Quantum Max Cut on a graph with 7 vertices and 10 edges

On 7 qubits, hᵢⱼ = (1 − SWAPᵢⱼ)/2 projects on a singlet. Bound the top eigenvalue λ of Σ hᵢⱼ over the 10 edges 1–2, 1–4, 2–3, 2–7, 3–4, 4–5, 4–6, 5–6, 5–7, 6–7.

Bounds are rounded outwards (lower ones down, upper ones up). Percentages come from the printed bounds, and the share of λ that the matching achieves is rounded down.

Any state's score bounds λ from below. A maximum cut, {1,3,6,7} | {2,4,5}, misses 4–5, 6–7, and scores 8/2 as a product state. Singlets on the matching 2–3, 4–6, 5–7 leave 1/4 on the other edges, and score 3 + 7/4 = 4.75.

From above, a star of d edges has Σh ≤ (d+1)/2, so the positive parts of 2⟨h⟩ − 1 form a fractional matching. Its dual, yᵢ + yⱼ ≥ 1 with y = 1 on {2,4} and 1/2 on {5,6,7} (0 elsewhere), gives λ ≤ (10 + 3.5)/2 = 6.75.

Squares of Hermitian operators are nonnegative, and expand by h² = h and {hᵢⱼ, hᵢₖ} = (hᵢⱼ + hᵢₖ − hⱼₖ)/2.
  (7 − 4(h₁₂ + h₂₃) − 3h₂₇)² = 49 − 26(h₁₂ + h₂₃) − 21h₂₇ − 8h₁₃ − 6(h₁₇ + h₃₇), weight 10
  (5 − 2(h₁₄ + h₃₄ + h₄₅ + h₄₆))² = 25 − 10(h₁₄ + h₃₄ + h₄₅ + h₄₆) − 2(h₁₃ + h₁₅ + h₁₆ + h₃₅ + h₃₆ + h₅₆), weight 26
  (5 − 2h₂₇ − 3(h₅₇ + h₆₇))² = 25 − 10h₂₇ − 13.5(h₅₇ + h₆₇) − 3(h₂₅ + h₂₆) − 4.5h₅₆, weight 5
  (3 − 2(h₅₆ + h₅₇ + h₆₇))² = 9 − 6(h₅₆ + h₅₇ + h₆₇), weight 32
The weighted sum is ≥ 0, with constant 10×49 + 26×25 + 5×25 + 32×9 = 1553. Dropping non-edges, each coefficient of −h should reach 260:
  1–2, 2–3: 10×26 = 260
  1–4, 3–4: 26×10 = 260
  2–7: 10×21 + 5×10 = 260
  4–5, 4–6: 26×10 = 260
  5–6: 26×2 + 5×4.5 + 32×6 = 266.5
  5–7, 6–7: 5×13.5 + 32×6 = 259.5, short by 0.5 each
Since h ≤ 1, λ ≤ (1553 + 1)/260 < 5.9770.

Diagonalization certifies 5.59236 ≤ λ ≤ 5.59237. Measured from the lower end, the stars are 21% off and these squares 6.9%. At level k of a hierarchy, a semidefinite program finds the best sum of squares of degree-k polynomials in Paulis or swaps:
  Pauli level 1 (12 moments): λ ≤ 7.3542, 32% off
  swap level 1 (53 moments): λ ≤ 5.6529, 1.1% off
  Pauli level 2 (53 moments): λ ≤ 5.6018, 0.17% off
  swap level 2 (89 moments, 0.3 s): λ ≤ 5.59237, <0.001% off

Uncertified ⟨h⟩ at swap level 1 (in brackets, the top eigenstate), for one edge of each symmetry class: 0.70 (0.74) on 1–2, 0.59 (0.58) on 1–4, 0.48 (0.29) on 2–7, 0.55 (0.58) on 4–5, 0.25 (0.00) on 5–6, 0.62 (0.74) on 5–7.

Total spin 7/2 scores 0. For each lower total spin S, the top eigenvalue, and its bound from swap level 1 with ⟨hS²⟩ = S(S+1)⟨h⟩ imposed:
  S = 5/2, irrep [6,1], dimension 7 − 1 = 6: x/2 ≈ 2.707, where x² − 8x + 14 = 0; bound 2.708
  S = 3/2, irrep [5,2], dimension 21 − 7 = 14: x/2 ≈ 4.714, where x³ − 18x² + 98x − 162 = 0; bound 4.751
  S = 1/2, irrep [4,3], dimension 35 − 21 = 14: x/2 ≈ 5.592, where x³ − 22x² + 146x − 280 = 0; bound 5.639
Only S = 1/2 has a bound reaching λ.

By the printed squares alone, the matching achieves 4.75/5.9770 ≥ 79.4% of λ.